Ground-state bootstrap of a circuit of five Josephson junctions on four islands

Superconducting islands 1, 2, 3 and 4 and the ground, 0, are joined by the junctions 1–0, 1–2, 2–3, 2–4 and 3–0. A junction of the default area, 1, has capacitance C and Josephson energy 3, in units of e²/2C. A further capacitance C joins each of 1–2, 2–3 and 3–4. H = 4nᵀc⁻¹n + V, where c is the capacitance matrix in units of C, nⱼ = −i ∂/∂φⱼ counts Cooper pairs, with no cut-off, and
  V = −3 cos φ₁ − 3 cos φ₃ − 3 cos(φ₁ − φ₂) − 3 cos(φ₂ − φ₄) − 3 cos(φ₂ − φ₃).
Bound the ground energy E₀ on both sides.

Bounds, including derived ones, are rounded outwards (lower ones down, upper ones up). Gaps and growth factors come from the printed numbers.

Here c = [3, −2, 0, 0; −2, 5, −2, −1; 0, −2, 4, −1; 0, −1, −1, 2], so the charging energy is (76n₁² + 112n₁n₂ + 80n₁n₃ + 96n₁n₄ + 84n₂² + 120n₂n₃ + 144n₂n₄ + 76n₃² + 136n₃n₄ + 128n₄²)/29. The ground state is invariant under (φ₁, φ₂, φ₃, φ₄) → (−φ₁, −φ₂, −φ₃, −φ₄). For an angle θ, write i[H, θ] = 2κm with [θ, m] = i, and V′ = i[m, V]. The stationarity of m sin tθ is the recursion 2κt⟨m cos tθ m⟩ = ⟨V′ sin tθ⟩ − ½κt³⟨cos tθ⟩. For instance, at t = 1:
  θ = φ₁: κ = 76/29, m = (19n₁ + 14n₂ + 10n₃ + 12n₄)/19, V′ = (57 sin φ₁ + 30 sin φ₃ + 15 sin(φ₁ − φ₂) + 6 sin(φ₂ − φ₄) + 12 sin(φ₂ − φ₃))/19
    ⟨m cos θ m⟩ = (1653 − 1444⟨cos φ₁⟩ + 435⟨cos φ₂⟩ − 1653⟨cos 2φ₁⟩ − 870⟨cos(φ₁ + φ₃)⟩ + 870⟨cos(φ₁ − φ₃)⟩ − 435⟨cos(2φ₁ − φ₂)⟩ − 174⟨cos(φ₁ + φ₂ − φ₄)⟩ − 348⟨cos(φ₁ + φ₂ − φ₃)⟩ + 348⟨cos(φ₁ − φ₂ + φ₃)⟩ + 174⟨cos(φ₁ − φ₂ + φ₄)⟩)/5776
  θ = φ₁ − φ₂: κ = 48/29, m = (5n₁ − 7n₂ − 5n₃ − 6n₄)/12, V′ = 1.25 sin φ₁ − 1.25 sin φ₃ + 3 sin(φ₁ − φ₂) − 0.25 sin(φ₂ − φ₄) − 0.5 sin(φ₂ − φ₃)
    ⟨m cos θ m⟩ = (348 + 145⟨cos φ₂⟩ + 29⟨cos(φ₁ − φ₄)⟩ + 58⟨cos(φ₁ − φ₃)⟩ − 192⟨cos(φ₁ − φ₂)⟩ − 145⟨cos(2φ₁ − φ₂)⟩ + 145⟨cos(φ₁ − φ₂ + φ₃)⟩ − 145⟨cos(φ₁ − φ₂ − φ₃)⟩ − 348⟨cos(2φ₁ − 2φ₂)⟩ − 58⟨cos(φ₁ − 2φ₂ + φ₃)⟩ − 29⟨cos(φ₁ − 2φ₂ + φ₄)⟩)/768

For a real periodic F, H is the local energy ε = (H exp F)/exp F plus a positive form in the operators ∂ⱼ − ∂ⱼF. Take
  F = 0.5 cos φ₁ + 0.5 cos φ₃ + 0.8 cos(φ₁ − φ₂) + 0.6 cos(φ₂ − φ₄) + 0.8 cos(φ₂ − φ₃)
  ∂₁F = −0.5 sin φ₁ − 0.8 sin(φ₁ − φ₂)
  ∂₂F = 0.8 sin(φ₁ − φ₂) − 0.6 sin(φ₂ − φ₄) − 0.8 sin(φ₂ − φ₃)
  ∂₃F = −0.5 sin φ₃ + 0.8 sin(φ₂ − φ₃)
  ∂₄F = 0.6 sin(φ₂ − φ₄)
  ε = (−2970 − 2450 cos φ₁ − 720 cos φ₂ − 2450 cos φ₃ + 475 cos 2φ₁ + 500 cos(φ₁ + φ₃) − 96 cos(φ₁ − φ₄) − 756 cos(φ₁ − φ₃) − 2430 cos(φ₁ − φ₂) − 2310 cos(φ₂ − φ₄) − 2750 cos(φ₂ − φ₃) + 475 cos 2φ₃ − 480 cos(φ₃ − φ₄) + 400 cos(2φ₁ − φ₂) + 120 cos(φ₁ + φ₂ − φ₄) + 320 cos(φ₁ + φ₂ − φ₃) − 720 cos(φ₁ − φ₂ + φ₃) − 120 cos(φ₁ − φ₂ + φ₄) + 400 cos(φ₁ − φ₂ − φ₃) − 120 cos(φ₂ + φ₃ − φ₄) + 120 cos(φ₂ − φ₃ − φ₄) + 320 cos(φ₂ − 2φ₃) + 768 cos(2φ₁ − 2φ₂) + 256 cos(φ₁ − 2φ₂ + φ₃) + 96 cos(φ₁ − 2φ₂ + φ₄) + 612 cos(2φ₂ − 2φ₄) + 480 cos(2φ₂ − φ₃ − φ₄) + 640 cos(2φ₂ − 2φ₃))/1450
A sum of squares proves ε ≥ −9.1, so E₀ ≥ −9.1.

At level L, an operator O combines products of up to L of V's exponentials, and of up to L − 1 with one nⱼ. Every state has ⟨O†O⟩ ≥ 0, and the ground state is stationary and has ⟨O†[H, O]⟩ ≥ 0 too. The least and greatest ⟨H⟩ that they allow bound E₀, by exactly checked semidefinite duals. The gap is from the lower bound to the best trial energy, relative to the zero-point energy, E₀ − min V ≈ 7.24.

L | operators | lower, from ⟨O†O⟩ alone | lower | upper | gap | seconds
1 | 15 | −8.62 | −8.42 | none | 0.091 | 0.09
2 | 99 | −7.830 | −7.778 | −4.32 | 0.0028 | 120

Trial states give E₀ ≤ −4.89 (a product state) and E₀ ≤ −7.758 (all |nⱼ| ≤ 6). With constraints left out at level 2:

restriction | lower | distance from the best trial energy grows by
no product of two exponentials | −7.87 | ×5.6
no new operator uses φ₁ − φ₂ | −7.805 | ×2.4
no new operator uses φ₂ − φ₄ | −7.94 | ×9.1

The constraints bound other means too. The last two columns are uncertified.

mean of | certified at level 2, with ⟨H⟩ ≤ the trial energy | an optimum of ⟨O†O⟩ ≥ 0 at level 1 | product state
cos φ₁ | [0.705, 0.722] | 0.73 | 0.74
cos(φ₁ − φ₂) | [0.762, 0.775] | 0.77 | 0.55

With a flux phase of π on junction 2–3 instead, level 2 and a trial state put E₀ in [−5.607, −5.581], higher by at least 2.15. Second-order perturbation theory gives −11.33, which is provably too low. The harmonic approximation min V + ½Σω, with min V ≈ −15 and ω ≈ 2.73, 3.76, 4.26, 4.90, gives −7.175, which is provably too high.